Rotational levels of ⁴⁰Ca³⁵Cl up to J = 80

For the ²Σ⁺ state of ⁴⁰Ca³⁵Cl, with electron spin ignored, let ρ = r/(2.476 Å) > 0 be the scaled bond length and z = 1 − 1/ρ. At rotational quantum number J, in cm⁻¹,

H_J = 0.1474(−d²/dρ² + J(J + 1)/ρ²) + V, V = 224500z² − 264000z³ − 258000z⁴ + 327000z⁵ + 11000000z⁶.

The constant B = 0.1474 belongs to the reduced mass 18.65 u. V was fitted to CCSD(T)/def2-TZVPP energies from 2.19 to 2.83 Å (rms error 1 cm⁻¹ about its unrounded minimum) and made to keep a single well outside that range; the rounded numbers define H_J.

Bound the lowest eigenvalue E(J) for J ≤ 80, and the rotational constant B₀ = 0.1474⟨1/ρ²⟩ of the J = 0 state. All claims are about this model, not about experiment.

Bounds, including the coefficients of linear ones, the range of B₀'s percentage change and any figure marked "at least", are rounded outwards (lower ones down, upper ones up). Gaps and percentages come from the printed numbers.

By Sturm's theorem V ≥ 182000(z − 0.00025)² − 0.06 for all z < 1. The right side is Kratzer's potential, 182000/ρ² − 363909/ρ + 181909. Its 1/ρ² term joins the centrifugal one, leaving a Coulomb problem at any J. With g = 182000/0.1474 = 1234735.41 and n = ½ + √(g + (J + ½)²),

E(J) ≥ 182000·0.99975²·(1 − g/n²) − 0.06.

At J = 0, n = 1111.686602 and E ≥ 163.5; at J = 80, n = 1114.598588 and E ≥ 1111.9. The curve 181000z², also under V and with its own g = 1227951.15, gives a lower bound β on the next level when n is raised by 1.

Trial functions ρ^p exp(−bρ) have rational moments. For J = 0 take p = 1231.9 and b = 1230, so that (2463.8 − k)⟨zᵏ⁺¹⟩ = (3.8 − 2k)⟨zᵏ⟩ + k⟨zᵏ⁻¹⟩ and ⟨z⟩ = 0.00154, ⟨z²⟩ = 0.000407169, ⟨z³⟩ = 1.220×10⁻⁶, ⟨z⁴⟩ = 4.953×10⁻⁷, ⟨z⁵⟩ = 1.14×10⁻⁹ and ⟨z⁶⟩ = 1.00×10⁻⁹. The kinetic energy is 0.1474·1230²/2462.8 = 90.5479 and ⟨V⟩ = 91.4095 − 0.3221 − 0.1278 + 0.0004 + 0.0110. The sum ε, rounded up below, is an upper bound, and with the variance σ² Temple's lower bound is ε − σ²/(β − ε).

J | Kratzer's bound | p | b | ε | σ² | β | Temple's bound
0 | 163.5 | 1231.9 | 1230 | 181.519 | 27.7 | 489 | 181.428
20 | 225.3 | 1232.2 | 1230 | 243.247 | 27.6 | 550.6 | 243.156
40 | 404.5 | 1230.2 | 1227 | 422.355 | 27.8 | 729.4 | 422.263
60 | 700.4 | 1228.85 | 1224 | 718.276 | 27.8 | 1024.7 | 718.184
80 | 1111.9 | 1227.1 | 1220 | 1130.068 | 27.9 | 1435.3 | 1129.975

At J = 80 the gap between the bounds, relative to the rotational energy 948.5, is 1.9% with Kratzer's curve (200 ms) and 0.0098% with Temple's (60 ms, given β). Mixing in the powers ρ^(p−2) to ρ^(p+2) gives [1130.040655, 1130.040687], or 3.4×10⁻⁶% (4 ms, given β, p and b), and with ρ^(p−4) to ρ^(p+4) the gap is 1.1×10⁻⁷% (7 ms). Those nine functions give 181.493511 ≤ E(0) ≤ 181.493512, 243.220582 ≤ E(20) ≤ 243.220583, 422.328845 ≤ E(40) ≤ 422.328846, 718.249691 ≤ E(60) ≤ 718.249692 and 1130.040681 ≤ E(80) ≤ 1130.040682.

H_J is linear in λ = J(J + 1), so E is a minimum of linear functions and concave in λ. It lies above the chord from λ = 0 to 6480, and below the line given by the J = 0 trial function, whose ⟨1/ρ²⟩ is 2460²/(2463.8·2462.8). For all 81 values of J at once,

181.493 + 0.14638λ ≤ E(J) ≤ 181.519 + 0.147006λ.

At J = 40 (λ = 1640) this reads 421.5562 ≤ E ≤ 422.60884. The chord loses 0.77 there, against 18 for Kratzer's curve.

B₀ is the slope at λ = 0, so it lies between the slopes of the chords on either side. The operator is just as well defined for the unphysical λ = ±¼. Thirteen functions give E ≥ 181.4567590793 at λ = −¼, E ≤ 181.4935115777 at 0 and E ≥ 181.5302640637 at ¼, so 0.147009944 ≤ B₀ ≤ 0.147009994. Zero-point motion thus changes the rotational constant of ⁴⁰Ca³⁵Cl by −0.2647% to −0.2645%. Dunham's first-order estimate, with ω = 2√(0.1474·224500) and a₁ = −264000/224500 − 2, is B + 3B²(1 + a₁)/ω = 0.147010168, too high by at least 1.7×10⁻⁷.

Concavity also makes the rigid rotor E(0) + B₀λ an upper bound. Its certified excess, beside the usual centrifugal estimate (0.1474²/224500)λ², is:

J | excess | estimate
20 | [0.017104, 0.017128] | 0.0170717
40 | [0.260973, 0.261058] | 0.260295
60 | [1.30021, 1.30040] | 1.29641
80 | [4.07726, 4.07760] | 4.0638

At J = 80 the estimate is too low by at least 0.013.

Gaps and ratios use the printed bounds unless stated. Intermediate decimals and uncertified values are each rounded from full precision.